Frustration among eight commuting Pauli strings on four qubits

Each site has a spin ½ with Pauli matrices X, Y, Z, and a string is a product of these. Using the relations among its commuting terms, find the lowest eigenvalue E₀ of
  (a) H = −4X₁Z₄ + 3Y₂X₃ + 4X₁X₂Z₃ − 2X₁Z₂Y₃ − 5Z₁Y₂Y₄ − 2X₂Z₃Z₄ − 5Z₁Z₂Z₃X₄ − 3X₁Y₂X₃Z₄
  (b) H = Z₁X₄ + Y₂Y₃ − Z₁X₂Z₃ − Z₁Z₂X₃ − X₁Y₂Y₄ + Y₁Y₃Z₄ + Z₂X₃X₄ − X₁X₂X₃Z₄
  (c) H = −4X₁Y₄ − 3Y₂Y₃ − 5X₁Z₂X₃ + 3X₁X₂Z₃ − 3Y₁Y₃Z₄ − 5Z₁Y₃X₄ − 3X₂Z₃Y₄ + 5Z₂X₃Y₄
  (d) H = 3Z₁X₄ − 2Y₂X₃ − 5Z₁X₂Z₃ + 3Z₁Z₂Y₃ − 2Y₁Y₂Z₄ + 2X₁X₃Y₄ − 2X₂Z₃X₄ − 5X₁X₂Y₃Z₄

(a) Give each string the sign that H favours: g₁ = X₁Z₄, g₂ = −Y₂X₃, g₃ = −X₁X₂Z₃, g₄ = X₁Z₂Y₃, g₅ = Z₁Y₂Y₄, g₆ = X₂Z₃Z₄, g₇ = Z₁Z₂Z₃X₄, g₈ = X₁Y₂X₃Z₄. With the projectors uₖ = (1 − gₖ)/2,
  H = −28 + 8u₁ + 6u₂ + 8u₃ + 4u₄ + 10u₅ + 4u₆ + 10u₇ + 6u₈.

Where a product is −1, at least one factor is −1. Among the frustrated products are
  g₁g₂g₈ = (−X₁Y₂X₃Z₄)(X₁Y₂X₃Z₄) = −1, so u₁ + u₂ + u₈ ≥ 1
  g₁g₃g₆ = (−X₂Z₃Z₄)(X₂Z₃Z₄) = −1, so u₁ + u₃ + u₆ ≥ 1
  g₂g₃g₄ = (−X₁Z₂Y₃)(X₁Z₂Y₃) = −1, so u₂ + u₃ + u₄ ≥ 1
  g₄g₅g₇g₈ = (−Y₁X₂Y₃Y₄)(Z₁Z₂Z₃X₄)(X₁Y₂X₃Z₄) = (−X₁Y₂X₃Z₄)(X₁Y₂X₃Z₄) = −1, so u₄ + u₅ + u₇ + u₈ ≥ 1
With weights 4, 4, 2 and 2 they add up to 8u₁ + 6u₂ + 6u₃ + 4u₄ + 2u₅ + 4u₆ + 2u₇ + 6u₈ ≥ 12. No coefficient exceeds H's, so E₀ ≥ −28 + 12 = −16.

The strings g₁, g₂, g₃ and g₅ are independent, so some state has g₁ = −1, g₂ = g₃ = g₅ = 1. In it
  g₄ = −g₂g₃ = −1
  g₆ = −g₁g₃ = 1
  g₇ = −g₁g₃g₅ = 1
  g₈ = −g₁g₂ = 1
It pays for g₁ and g₄, and has energy −28 + 8 + 4 = −16. The bounds meet, so E₀ = −16.

(b) Let g₁ = −Z₁X₄, g₂ = −Y₂Y₃, g₃ = Z₁X₂Z₃, g₄ = Z₁Z₂X₃, g₅ = X₁Y₂Y₄, g₆ = −Y₁Y₃Z₄, g₇ = −Z₂X₃X₄, g₈ = X₁X₂X₃Z₄. Then
  H = −8 + 2u₁ + 2u₂ + 2u₃ + 2u₄ + 2u₅ + 2u₆ + 2u₇ + 2u₈.

Among the frustrated products are
  g₂g₃g₄ = (−Z₁Z₂X₃)(Z₁Z₂X₃) = −1, so u₂ + u₃ + u₄ ≥ 1
  g₅g₇g₈ = (−X₁X₂X₃Z₄)(X₁X₂X₃Z₄) = −1, so u₅ + u₇ + u₈ ≥ 1
With weights 2 and 2 they add up to 2u₂ + 2u₃ + 2u₄ + 2u₅ + 2u₇ + 2u₈ ≥ 4, so E₀ ≥ −8 + 4 = −4.

The strings g₁, g₂, g₃ and g₅ are independent, so some state has g₁ = g₂ = g₃ = g₅ = 1. In it
  g₄ = −g₂g₃ = −1
  g₆ = g₁g₂g₅ = 1
  g₇ = −g₁g₂g₃ = −1
  g₈ = g₁g₂g₃g₅ = 1
It pays for g₄ and g₇, and has energy −8 + 2 + 2 = −4. The bounds meet, so E₀ = −4.

(c) Let g₁ = X₁Y₄, g₂ = Y₂Y₃, g₃ = X₁Z₂X₃, g₄ = −X₁X₂Z₃, g₅ = Y₁Y₃Z₄, g₆ = Z₁Y₃X₄, g₇ = X₂Z₃Y₄, g₈ = −Z₂X₃Y₄. Then
  H = −31 + 8u₁ + 6u₂ + 10u₃ + 6u₄ + 6u₅ + 10u₆ + 6u₇ + 10u₈.

Among the frustrated products are
  g₁g₃g₈ = (Z₂X₃Y₄)(−Z₂X₃Y₄) = −1, so u₁ + u₃ + u₈ ≥ 1
  g₁g₅g₆ = (−Z₁Y₃X₄)(Z₁Y₃X₄) = −1, so u₁ + u₅ + u₆ ≥ 1
  g₂g₃g₄ = (X₁X₂Z₃)(−X₁X₂Z₃) = −1, so u₂ + u₃ + u₄ ≥ 1
  g₂g₇g₈ = (Z₂X₃Y₄)(−Z₂X₃Y₄) = −1, so u₂ + u₇ + u₈ ≥ 1
With weights 7, 1, 3 and 3 they add up to 8u₁ + 6u₂ + 10u₃ + 3u₄ + u₅ + u₆ + 3u₇ + 10u₈ ≥ 14, so E₀ ≥ −31 + 14 = −17.

The strings g₁, g₂, g₃ and g₅ are independent, so some state has g₁ = g₂ = −1, g₃ = g₅ = 1. In it
  g₄ = −g₂g₃ = 1
  g₆ = −g₁g₅ = 1
  g₇ = g₁g₂g₃ = 1
  g₈ = −g₁g₃ = 1
It pays for g₁ and g₂, and has energy −31 + 8 + 6 = −17. The bounds meet, so E₀ = −17.

(d) Let g₁ = −Z₁X₄, g₂ = Y₂X₃, g₃ = Z₁X₂Z₃, g₄ = −Z₁Z₂Y₃, g₅ = Y₁Y₂Z₄, g₆ = −X₁X₃Y₄, g₇ = X₂Z₃X₄, g₈ = X₁X₂Y₃Z₄. Then
  H = −24 + 6u₁ + 4u₂ + 10u₃ + 6u₄ + 4u₅ + 4u₆ + 4u₇ + 10u₈.

Among the frustrated products are
  g₁g₃g₇ = (−X₂Z₃X₄)(X₂Z₃X₄) = −1, so u₁ + u₃ + u₇ ≥ 1
  g₁g₂g₅g₆ = (−Z₁Y₂X₃X₄)(Y₁Y₂Z₄)(−X₁X₃Y₄) = (X₁X₃Y₄)(−X₁X₃Y₄) = −1, so u₁ + u₂ + u₅ + u₆ ≥ 1
With weights 4 and 2 they add up to 6u₁ + 2u₂ + 4u₃ + 2u₅ + 2u₆ + 4u₇ ≥ 6, so E₀ ≥ −24 + 6 = −18.

The strings g₁, g₂, g₃ and g₅ are independent, so some state has g₁ = −1, g₂ = g₃ = g₅ = 1. In it
  g₄ = g₂g₃ = 1
  g₆ = −g₁g₂g₅ = 1
  g₇ = −g₁g₃ = 1
  g₈ = g₂g₃g₅ = 1
It pays for g₁, and has energy −24 + 6 = −18. The bounds meet, so E₀ = −18.